The best order of 6 unequal inverse-square repellers in a quartic well

6 classical particles move on the x axis: 2 of kind A (charge q = 1, trap energy 0.25x⁴), 2 of kind B (charge q = 2, trap energy 0.5x⁴), 1 of kind C (charge q = 4, trap energy x⁴) and 1 of kind D (charge q = 6, trap energy 1.5x⁴). A pair at distance r adds qq′/r². Find the order in the ground state, and enclose its energy E₀.

Bounds, including the cost of other orders, are rounded outwards (lower ones down, upper ones up), and the closest rival's energy down and its slack up. Percentages come from the printed bounds.

In a fixed order each pair energy is convex in x′ − x, so it lies above its tangent at trial positions, a constant force 2qq′/r³. The particles then decouple. With G the net force on one from the others, minimizing qx⁴/4 − Gx gives E ≥ E_trial − Σ [qx⁴/4 − Gx + ¾(G⁴/q)^(1/3)] for that whole order. Take ACBBDA at −2.355, −1.479, −0.542, 0.244, 1.318, 2.324. For each later particle, a row gives the distance, the pair energy and the force on that particle.
A₁ | 0.876, 5.21257, 11.9008 | 1.813, 0.60846, 0.6712 | 2.599, 0.29609, 0.2278 | 3.673, 0.44474, 0.2422 | 4.679, 0.04568, 0.0195
C₂ | 0.937, 9.11194, 19.4492 | 1.723, 2.69476, 3.128 | 2.797, 3.06779, 2.1936 | 3.803, 0.27657, 0.1454
B₃ | 0.786, 6.47463, 16.4749 | 1.86, 3.46861, 3.7297 | 2.866, 0.24349, 0.1699
B₄ | 1.074, 10.40334, 19.3731 | 2.08, 0.46228, 0.4445
D₅ | 1.006, 5.92864, 11.7866
particle | G | qx³ | slack
A₁ | −13.0615 | −13.0609 | 1.12×10⁻⁸
C₂ | −13.0154 | −12.9409 | 0.000106
B₃ | −0.2541 | −0.3184 | 0.00123
B₄ | 0.0131 | 0.0291 | 0.000414
D₅ | 13.752 | 13.7372 | 3.51×10⁻⁶
A₆ | 12.5659 | 12.5519 | 6.07×10⁻⁶
The rows' pair energies sum to 6.60754 + 15.15106 + 10.18673 + 10.86562 + 5.92864, and the trap adds 24.33845. The minimum for ACBBDA is therefore in [73.0762, 73.0781].

trial for ACBBDA | lower | upper | gap/E₀
equal spacing 0.9 from −2.35, matched to the equilibrium | 19 | 76 | 78%
equilibrium rounded to 0.1 | 55 | 74 | 26%
equilibrium rounded to 0.01 | 72.79 | 73.09 | 0.41%
equilibrium rounded to 0.001 | 73.0762 | 73.0781 | 0.0026%

The closest rival, ABCBDA, taken at −2.405, −1.704, −0.767, 0.206, 1.301, 2.313, has the unbalanced forces −0.001, −0.036, 0.004, 0.017, 0.037, −0.014, so it can't go below its energy less its slack, 73.1772 − 0.0006 = 73.1766. Certifying all 90 orders (up to reflection) at their equilibria, in interval arithmetic, took 0.1 s. The table has the lowest 14 and the highest two.
rank | order | spacings | E, at least
1 | ACBBDA | 0.88, 0.94, 0.79, 1.07, 1.01 | 73.07800
2 | ABCBDA | 0.70, 0.94, 0.97, 1.10, 1.01 | 73.1772
3 | ABDBCA | 0.71, 1.07, 1.11, 0.97, 0.89 | 73.548
4 | ADABCB | 1.00, 0.91, 0.66, 0.94, 0.96 | 73.715
5 | AADBCB | 0.58, 0.92, 1.10, 0.97, 0.98 | 73.744
6 | ACBADB | 0.88, 0.94, 0.66, 0.92, 1.10 | 73.842
7 | ABCADB | 0.70, 0.94, 0.83, 0.95, 1.10 | 73.845
8 | ADBACB | 1.00, 1.07, 0.65, 0.79, 0.96 | 73.862
9 | AACBDB | 0.57, 0.80, 0.97, 1.10, 1.11 | 73.921
10 | ADACBB | 1.01, 0.93, 0.83, 0.93, 0.79 | 73.976
11 | ACABDB | 0.88, 0.79, 0.65, 1.08, 1.10 | 74.054
12 | ABDACB | 0.71, 1.06, 0.95, 0.83, 0.98 | 74.068
13 | ABBCDA | 0.70, 0.77, 0.95, 1.30, 1.01 | 74.070
14 | ADBCAB | 1.01, 1.09, 0.97, 0.79, 0.65 | 74.11
89 | CAABBD | 0.75, 0.49, 0.60, 0.74, 1.02 | 78.91
90 | CBAABD | 0.89, 0.60, 0.49, 0.61, 1.01 | 79.00
The first equilibrium's energy is at most 73.07801. So 73.07800 ≤ E₀ ≤ 73.07801, and the ground state is ACBBDA. Any inequivalent order costs at least 0.099 more, about 0.14% of E₀.